Weighted cluster bounds for the ionic Hubbard model on the square-kagome lattice at n = 2/3

Spin-½ electrons move on an infinite two-dimensional lattice with sites A, B, C, D, E and F in each cell. Each cell's bonds, with the far end's cell offset in brackets, are of two types:
  α: A–B, A–C, B–D, C–D
  β: A–E, A–F, B–E, C–F, E–C(1,0), E–D(1,0), F–B(0,1), F–D(0,1)
Each site has four bonds.

  H = −Σ_bonds t T_ij + Σ_sites [U d_i + ε n_i],

with T_ij = Σ_σ (c†_iσ c_jσ + h.c.), n_i = n_i↑ + n_i↓ and d_i = n_i↑ n_i↓. Here t = 1 and U = 16; ε = 3 on A, B, C and D; ε = −3 on E and F. There are n = 2/3 electrons per site, or 4 per cell, and e is the ground-state energy per site. How well do clusters of 2 to 8 sites, and stars, bound e from below?

Bounds are rounded outwards (lower ones down, upper ones up), and levels are rounded down unless marked “about”. Unless stated otherwise, gaps and percentages come from the printed numbers.

Single bonds. Sharing each site's terms equally among its bonds writes H − μ Σ n_i, with μ = 1.4, as a sum of two-site operators h.
  α, 4 per cell (1 = A, 2 = B): h = −T_12 + 4(d_1 + d_2) + 0.4(n_1 + n_2). Its covalent and even ionic singlets form [[0.8, −2], [−2, 4.8]]. With N = 0 to 4 electrons the lowest levels are 0, −0.6, 2.8 − 2√2 ≥ −0.0285, 4.2 and 9.6.
  β, 8 per cell (1 = A, 2 = E): h = −T_12 + 4(d_1 + d_2) + 0.4 n_1 − 1.1 n_2. Its covalent and two ionic singlets form [[−0.7, −√2, −√2], [−√2, 4.8, 0], [−√2, 0, 1.8]]. The levels are 0, −1.6, −1.6007, 1.7 and 6.6.
A cell has ⟨Σ n_i⟩ = 4, so e ≥ [4 × (−0.6) + 8 × (−1.6007) + 1.4 × 4]/6 ≥ −1.6010.

Stars. Give each site its own terms, with μ = 3, and half of each of its bonds. Its neighbours then enter through a single orbital 2, with hopping ½√(Σt²).
  A, B, C and D: Σt² = 4 × 1², so h = −T_12 + 16 d_1, with lowest levels 0, −1, −1.4727, 8 − √65 ≥ −0.0623 and 16 for N = 0 to 4.
  E and F: Σt² = 4 × 1², so h = −T_12 + 16 d_1 − 6 n_1, with lowest levels 0, −3 − √10 ≥ −6.1623, −6.4983, −1 − √26 ≥ −6.0991 and 4 for N = 0 to 4.
So e ≥ [4 × (−1.4727) + 2 × (−6.4983) + 3 × 4]/6 = −1.1479.

Upper bounds come from trial states. Uncorrelated sites, filled at random so as to minimize just the on-site terms, have energy 0. A Hartree–Fock state in a doubled cell (local spins up to 0.47, hardly any net spin) gives e ≤ −0.5740. Separate strips holding 11/12 of the bonds, in matrix-product states of bond dimension 120, give e ≤ −0.7062. A gap is the distance from a lower bound to −0.7062, relative to the energy 0.7062 gained over the uncorrelated sites.

Anderson's clusters. Averaging a ground state over the lattice's symmetries keeps its energy and gives equivalent terms equal means. The equivalent sites are A ~ B ~ C ~ D and E ~ F. So if a cluster operator h has the same total coefficient, for each type of term, as one cell of H − μ Σ n_i, then 6e − 4μ = ⟨h⟩, which is at least the lowest level λ of h over all sectors of particle number and Sᶻ. Each bound has its own best μ, and a cluster's means refer to a mixture of the lowest states of h with the right density. The table gives the lower bound on e when each total is shared equally, and when the shares are optimized. Sites are named by position, so B10 is site B of cell (1,0).
row | sites | shape | bonds | largest sector | equal weights | optimized | gap | seconds
(a) | A00 B00 E00 | triangle | 1α 2β | 9 | −1.4935 | −1.4935 | 111% | <0.1
(b) | A00 B00 C00 E00 | triangle, one dangling site | 2α 2β | 36 | −1.2837 | −1.2141 | 72% | 0.1
(c) | A00 B00 C00 D00 E00 | triangle, 4-ring | 4α 2β | 100 | −1.2426 | −1.0732 | 52% | 0.2
(d) | A00 B00 C00 E00 F00 | two triangles | 2α 4β | 100 | −1.1091 | −1.0393 | 47% | 0.2
(e) | A00 B00 C00 D00 E00 F00 | two triangles, 4-ring | 4α 4β | 400 | −1.0387 | −0.9741 | 38% | 0.5
(f) | E01 F10 A11 B11 C11 D11 E11 | three triangles, 4-ring | 4α 6β | 1225 | −0.9899 | −0.9466 | 34% | 2
(g) | E01 F10 A11 B11 C11 D11 E11 F11 | four triangles, 4-ring | 4α 8β | 4900 | −0.9251 | −0.9251 | 31% | 3

Number the sites as listed, from 1. Row (b) has bonds α 12 13, β 14 24. Its optimized weights, at μ = 2.76, round to
  h = −0.95 T_12 − 3.05 T_13 − 5.14 T_14 − 2.86 T_24 + 41.49 d_1 + 15.75 d_2 + 6.76 d_3 + 32 d_4 + 0.88 n_1 − 0.19 n_2 + 0.27 n_3 − 11.52 n_4.
With 0, 1, 2, … electrons the lowest levels are about 0.00, −14.10, −18.321, −18.328, −15.99, −7.70, 7.78, 31.12, 74.88. The proved minimum gives e ≥ [−18.3280 + 2.76 × 4]/6 ≥ −1.2147. A separate certificate, not shown, has less rounded coefficients, and its own minimum over all particle numbers gives −1.2141.

Row (d) has bonds α 12 13, β 14 15 24 35. Its optimized weights, at μ = 2.72, round to
  h = −4(T_12 + T_13)/2 − 6.99(T_14 + T_15)/2 − 1.01(T_24 + T_35)/2 + 54.42 d_1 + 9.58(d_2 + d_3)/2 + 32(d_4 + d_5)/2 + 0.86 n_1 + 0.26(n_2 + n_3)/2 − 11.44(n_4 + n_5)/2.
The levels are about 0.00, −8.74, −15.24, −17.117, −17.114, −15.20, −10.45, −4.54, 5.01, 19.39, 75.36. The proved minimum gives e ≥ [−17.1167 + 2.72 × 4]/6 ≥ −1.0395. A separate certificate with less rounded coefficients gives −1.0393.

Row (e) has bonds α 12 13 24 34, β 15 16 25 36. Its optimized weights, at μ = 2.54, round to
  h = −2.39(T_12 + T_13)/2 − 1.61(T_24 + T_34)/2 − 5.55(T_15 + T_16)/2 − 2.45(T_25 + T_36)/2 + 38.02 d_1 + 21.96(d_2 + d_3)/2 + 4.02 d_4 + 32(d_5 + d_6)/2 + 0.52 n_1 + 0.87(n_2 + n_3)/2 + 0.45 n_4 − 11.08(n_5 + n_6)/2.
The levels are about 0.00, −7.89, −14.14, −15.93, −16.005, −15.50, −13.07, −8.00, 1.28, 13.22, 25.29, 38.36, 77.52. The proved minimum gives e ≥ [−16.0048 + 2.54 × 4]/6 ≥ −0.9742. A separate certificate with less rounded coefficients gives −0.9741.

Row (f) has bonds α 34 35 46 56, β 15 16 24 26 37 47. In its certificate, at μ = 2.26, h is the sum over rows of the coefficient times the average of the operators.
operators | equal share | mean at equal shares (uncertified) | optimized coefficient, rounded
T_ij on α bonds, total −4:
  T_34, T_56 | 1/2 | 0.84 | −1.65
  T_35 | 1/4 | 0.28 | −0.88
  T_46 | 1/4 | 0.32 | −1.47
T_ij on β bonds, total −8:
  T_15, T_37 | 1/3 | 0.92 | −1.44
  T_16, T_47 | 1/3 | 0.87 | −3.21
  T_24, T_26 | 1/3 | 0.48 | −3.35
d_i on A, B, C and D, total 64:
  d_3, d_5 | 1/2 | 0.01 | 15.08
  d_4, d_6 | 1/2 | 0.01 | 48.92
d_i on E and F, total 32:
  d_1, d_7 | 2/3 | 0.07 | 18.49
  d_2 | 1/3 | 0.03 | 13.51
n_i on A, B, C and D, total 2.96:
  n_3, n_5 | 1/2 | 0.52 | 1.35
  n_4, n_6 | 1/2 | 0.50 | 1.61
n_i on E and F, total −10.52:
  n_1, n_7 | 2/3 | 0.99 | −5.85
  n_2 | 1/3 | 0.96 | −4.67
The levels are about 0.00, −6.00, −10.20, −13.46, −14.720, −14.719, −13.85, −10.99, −4.91, 2.57, 10.56, 19.85, 29.43, 53.99, 80.88. The proved minimum gives e ≥ [−14.7199 + 2.26 × 4]/6 ≥ −0.9467. A separate certificate with less rounded coefficients gives −0.9466. Equal weights let ⟨T_34⟩ exceed ⟨T_35⟩ by 0.56, and the optimum brings both to about 0.59.

Reweighting (f) gains 0.0433, or 15% of its gap at equal weights. By the unrounded bounds of separate runs, reweighting only T_ij gives 82% of that gain, only d_i gives 22% and only n_i gives 2%. Reweighting all but T_ij gives 27%, all but d_i gives 83% and all but n_i gives 98%.

The gap 0.2404 of (f) splits among the terms of H by the difference of their uncertified means:
term | coefficient per site | mean in the bound | in the best trial state | part of the gap
T_ij on α bonds | −2/3 | 0.5904 | 0.6700 | −0.053
T_ij on β bonds | −4/3 | 0.6887 | 0.3743 | 0.419
d_i on A, B, C and D | 32/3 | 0.0060 | 0.0046 | −0.015
d_i on E and F | 16/3 | 0.0471 | 0.0269 | −0.108
n_i on A, B, C and D | 2 | 0.5125 | 0.5118 | −0.001
n_i on E and F | −1 | 0.9749 | 0.9764 | −0.002

Result: −0.9251 ≤ e ≤ −0.7062, a gap of 31%. The lower bound comes from row (g), by a separate certificate that is not shown. The best mean-field energy found, −0.5740, is too high by 0.1322 to 0.3511.